A moment bootstrap for the two-orbital Kanamori model on the honeycomb lattice at n = 13/8

Spin-½ electrons move on an infinite two-dimensional lattice with sites A and B in each cell. Each site i also has a second orbital, labelled i′. Each cell's bonds, with the far end's cell offset in brackets, are A–B, B–A(1,0), B–A(0,1). Each site has three bonds.

  H = Σ_bonds [−t T_ij − t′ T_i′j′] + Σ_sites [U d_i + U₂ d_i′ + U′ n_i n_i′ − J_H(2 S_i·S_i′ + (1/2) n_i n_i′ − P_ii′)],

with T_ij = Σ_σ (c†_iσ c_jσ + h.c.), n_i = n_i↑ + n_i↓, d_i = n_i↑ n_i↓, S_i the spin at i and P_ij = c†_i↑ c†_i↓ c_j↓ c_j↑ + h.c. Here t = 1, t′ = 0.2, U = 8, U₂ = 8, U′ = 4 and J_H = 2. There are n = 13/8 electrons per site, or 13/4 per cell, and e is the ground-state energy per site. Which families of operators raise the lower bound on e most?

Bounds on e are rounded outwards (lower ones down, upper ones up). Gaps and percentages come from the rounded bounds.

For any operators O_a, the matrix ⟨O_a† O_b⟩ is positive semidefinite. The expectation values (moments) of a ground state averaged over the symmetries of H obey this. So the least energy of all symmetric moments that do, and that have the given density, is a lower bound, which a sum of squares certifies. Sites are named by position, so B10 is site B of cell (1,0). The equations of motion
  [c↑(A11), H] = −[c↑(B01) + c↑(B10) + c↑(B11)] + 8 n↓(A11) c↑(A11) + 3 n(A11′) c↑(A11) − 2(S(A11′)·σ c(A11))↑ + 2 c†↓(A11) c↓(A11′) c↑(A11′),
  [c↑(A11′), H] = −0.2 [c↑(B01′) + c↑(B10′) + c↑(B11′)] + 8 n↓(A11′) c↑(A11′) + 3 n(A11) c↑(A11′) − 2(S(A11)·σ c(A11′))↑ + 2 c†↓(A11′) c↓(A11) c↑(A11)
suggest which O to try, with σ the Pauli matrices.

Positive density matrices on single bonds, kept throughout, give e ≥ −0.3271. At that optimum the amplitudes g = ⟨c†_i↑ c_j↑⟩ around the unprimed orbital of a site have Σg² = 3 × 0.385² ≈ 0.445, above Pauli's limit ⟨n↑⟩(1 − ⟨n↑⟩) = 0.497 × 0.503 ≈ 0.250. Operators are taken from windows: those of radius 0 and 1, counted in bonds, around the sites A00 B00 hold 2 and 6 sites. Taking as O every c_i and c†_i in the largest window gives −0.1868. That optimum has Σg² = 3 × 0.288² ≈ 0.249. The orbital is empty, spin up, spin down or doubly occupied with probabilities 0.063, 0.439, 0.439 and 0.059, for which Cauchy–Schwarz allows 0.439(√0.063 + √0.059)² ≈ 0.107, so no state has these moments. Adding all on-site c†cc gives 0.1810.

Upper bounds come from trial states. Uncorrelated sites, filled at random so as to minimize just the on-site terms, have energy 1.25. A Hartree–Fock state (local spins up to 0.50 per orbital, a net spin of 0.81 per site) gives e ≤ 0.5525. Separate strips holding 5/6 of the bonds, in matrix-product states of bond dimension 120, give e ≤ 0.5638. A gap is the distance from a lower bound to 0.5525, relative to the energy 1.25 − 0.5525 = 0.6975 gained over the uncorrelated sites.

Each round now tries every remaining family and keeps the best. One-site operators fill the window of radius 1, and the others that of radius 0, which has 1 bond. Here a pair i, j is a bond; ñ_i = n_i − 1; b_iσ = (2n_i,−σ − 1)c_iσ. Adjoints and all spin components are included, and an index may be primed. A ground state also has ⟨[H, O]⟩ = 0, which is tried for number-conserving O of low degree whose equation needs no new moments. Each entry is the rise of the rounded lower bound, in percent of the distance 0.3715 from 0.1810 to the upper bound, and 0 stands for anything under 0.05.
family | new moments at first | round 1 | round 2 | round 3 | round 4
{n_i, n_i², S_i S_i′, c†_i c_i′, S_i, c†_i c_j} | 144 | 0 | 0.1 | 0.2 | 0
{c_i c_i, c_i c_j} | 37 | 0 | 0 | 0 | 0
ñ_i c_j | 78 | 5.7 | 2.5 | 1.5 | kept
S_i c_j | 94 | 16.7 | kept | kept | kept
c†_i c_j c_j | 78 | 0.5 | 0.1 | 0.1 | 0.1
S_i S_j | 0 | 0 | 0 | 0 | 0
{c†_i b_j, b†_i b_j} | 0 | 0 | 0 | 0 | 0
S_i b_j | 94 | 13.7 | 4.3 | kept | kept
ñ_i b_j | 78 | 6.3 | 1.4 | 0.9 | 0.2
⟨[H, O]⟩ = 0 | 0 | 0 | 0.2 | 0.1 | 0.1
Most of what S_i b_j offered in round 1 is also supplied by S_i c_j. Most of what ñ_i b_j offered in round 1 is also supplied by S_i c_j.

In the ladder each row adds to those above it. The last columns are some uncertified means at one optimum. Sums and limits use their unrounded values.
added | moments | largest matrix | seconds for this solve alone | lower bound | gap | d_i | n_i n_i′ | S_i·S_i′ | T_ij | T_i′j′ | Σg² | its Cauchy–Schwarz limit
bonds only | 512 | 36 | 0.8 | −0.3271 | 126% | 0.110 | 0.580 | 0.097 | 1.541 | 0.773 | 0.445 | 0.174
c_i | 521 | 36 | 1 | −0.1868 | 106% | 0.059 | 0.596 | 0.125 | 1.153 | 0.697 | 0.249 | 0.107
on-site c†cc | 686 | 60 | 2 | 0.1810 | 53% | 0.003 | 0.623 | 0.147 | 0.725 | 0.212 | 0.098 | 0.138
S_i c_j | 780 | 68 | 2 | 0.2432 | 44% | 0.012 | 0.621 | 0.142 | 0.724 | 0.260 | 0.098 | 0.152
S_i b_j | 866 | 76 | 2 | 0.2593 | 42% | 0.014 | 0.621 | 0.142 | 0.724 | 0.235 | 0.098 | 0.154
ñ_i c_j | 944 | 84 | 2 | 0.2649 | 41% | 0.013 | 0.624 | 0.144 | 0.721 | 0.215 | 0.097 | 0.154
ñ_i b_j | 1014 | 92 | 3 | 0.2655 | 41% | 0.013 | 0.625 | 0.145 | 0.720 | 0.209 | 0.097 | 0.153
all the others at once | 1381 | 100 | 4 | 0.2683 | 41% | 0.013 | 0.625 | 0.145 | 0.723 | 0.172 | 0.098 | 0.154
A spin with three neighbours has Σ_j S_i·S_j ≥ −1.25. In the row 'c_i', the unprimed orbital of a site holds a spin with probability 0.878, which allows −1.098, yet the sum is −1.643. The later rows respect this to 0.01 on that orbital.

From the bound 0.2655 after round 4, leaving out c_i costs 0.4566; on-site c†cc costs 0.2745; S_i c_j costs 0.0265; S_i b_j costs 0.0123; ñ_i c_j costs 0.0027; ñ_i b_j costs 0.0006.

The gap 0.2842 of the best bound splits among the terms of H by the difference of their uncertified means:
term | coefficient per site | mean in the bound | in the best trial state | part of the gap
d_i | 8 | 0.01347 | 0.00000 | −0.1078
d_i′ | 8 | 0.00062 | 0.00000 | −0.0050
n_i n_i′ | 3 | 0.62540 | 0.62500 | −0.0012
S_i·S_i′ | −4 | 0.14533 | 0.15625 | −0.0437
P_ii′ | 2 | −0.00179 | 0.00000 | 0.0036
T_ij | −1.5 | 0.72275 | 0.46504 | 0.3866
T_i′j′ | −0.3 | 0.17182 | 0.00000 | 0.0515
These approximate parts add up to 0.2840.

Result: 0.2683 ≤ e ≤ 0.5525, a gap of 41%.